Random isotopes in a harmonic rectangular lattice: the zero-point energy

Atoms of mass 1 on the infinite rectangular lattice have one displacement x each. A site has 2 horizontal bonds and 2 vertical bonds. A bond costs ½K(x_i − x_j)², with K = 1 (horizontal) and 3 (vertical), and each site has a tether 2x². Independently, with probability 1/4, each atom has its mass multiplied by 4.
Bound the quantum ground-state energy per atom, e, with ħ = 1.

Bounds and ranges, including those in percent, are rounded outwards (lower ends down, upper ends up). Gaps and other percentages come from the printed bounds.

Let ξ = 1 or 1/4 be the factor on an atom's inverse mass, so that ξ_k = ⟨ξᵏ⟩ = 13/16, 49/64, 193/256, 769/1024, 3073/4096. With D the force-constant matrix in mass-weighted coordinates, e = ½ tr √D per atom. This is 1.699197 to 1.699198 if every ξ = 1, and 0.849598 to 0.849599 if every ξ = 1/4. It is jointly concave in the ξ's and, as a trace norm, jointly convex in their square roots. By Jensen's inequality, the uniform crystal with ξ = 13/16 gives e ≤ 1.5317, and that with ξ = 49/64 = ⟨√ξ⟩² gives e ≥ 1.4867. The latter is also the energy of two pure domains, up to rounding.

At most μ₀ = 1 mode per atom can have ω > 0. The moments μ_k = tr Dᵏ per atom are sums over closed walks on the atoms. Staying has the weight 12/m, and stepping along a bond −K/m. Using one atom j times brings a factor ξ_j:
μ₁ = 12ξ₁ = 39/4
μ₂ = 144ξ₂ + 20ξ₁² = 7901/64
μ₃ = 1728ξ₃ + 720ξ₁ξ₂ = 112041/64
μ₄ = 20736ξ₄ + 11520ξ₁ξ₃ + 5924ξ₂² + 472ξ₁²ξ₂ + 72ξ₁⁴ ≈ 26371.29
μ₅ = 248832ξ₅ + 172800ξ₁ξ₄ + 182640ξ₂ξ₃ + 14160ξ₁²ξ₃ + 14160ξ₁ξ₂² + 4320ξ₁³ξ₂ ≈ 413108.9

Now 2e sums ω over the modes, and μ_k sums ω²ᵏ. By Hölder's inequality, e ≤ ½√(μ₀μ₁) ≤ 1.5613 and e ≥ ½√(μ₁³/μ₂) ≥ 1.3700. Polynomials that are nonnegative for ω ≥ 0 and have no odd power beyond ω, summed over the modes, do better:
(ω − 2)²(ω − 4)²(ω² + 12ω + 44) = ω⁶ − 48ω⁴ + 1200ω² − 3456ω + 2816 ≥ 0, so 6912e ≤ 2816μ₀ + 1200μ₁ − 48μ₂ + μ₃, or e ≤ 1.4961.
ω(ω − 3)²(ω − 4)²(61ω³ + 854ω² + 4309ω + 8232) = 61ω⁸ − 3194ω⁶ + 64621ω⁴ − 762480ω² + 1185408ω ≥ 0, so 2370816e ≥ 762480μ₁ − 64621μ₂ + 3194μ₃ − 61μ₄, or e ≥ 1.4507.

Such polynomials with n double roots need the moments up to μ_2n, and the best roots are Gauss nodes. The moments are exact, from an expansion in the fluctuations of ξ with the listed number of terms.
n | μ_2n/μ_(2n−1) | terms | e ≥ | e ≤ | gap/upper bound | seconds from n − 1 to n
2 | 15.1 | 366 | 1.456 | 1.496 | 2.7% | 0.002
3 | 16.1 | 2034 | 1.4795 | 1.4889 | 0.63% | 0.004
4 | 16.7 | 10390 | 1.48611 | 1.48805 | 0.13% | 0.02
5 | 17.1 | 50298 | 1.48738 | 1.48793 | 0.037% | 0.1
6 | 17.4 | 238958 | 1.487712 | 1.487889 | 0.012% | 0.7
7 | 17.7 | 1110698 | 1.487825 | 1.487880 | 0.0037% | 3
In all, 1.487825 ≤ e ≤ 1.487880.

The random mixture lies 0.069% to 0.073% above two pure domains, so zero-point motion strictly favours demixing. At other probabilities, with n = 6:
probability | μ₁ | μ₂ | e ≥ | e ≤ | excess over domains
0.1 | 11.1 | 147.6125 | 1.614693 | 1.614763 | 0.028% to 0.033%
0.5 | 7.5 | 84.3125 | 1.275586 | 1.275844 | 0.09% to 0.12%
0.75 | 5.25 | 46.578125 | 1.06274 | 1.06309 | 0.06% to 0.11%
0.9 | 3.9 | 24.6125 | 0.934788 | 0.935083 | 0.02% to 0.06%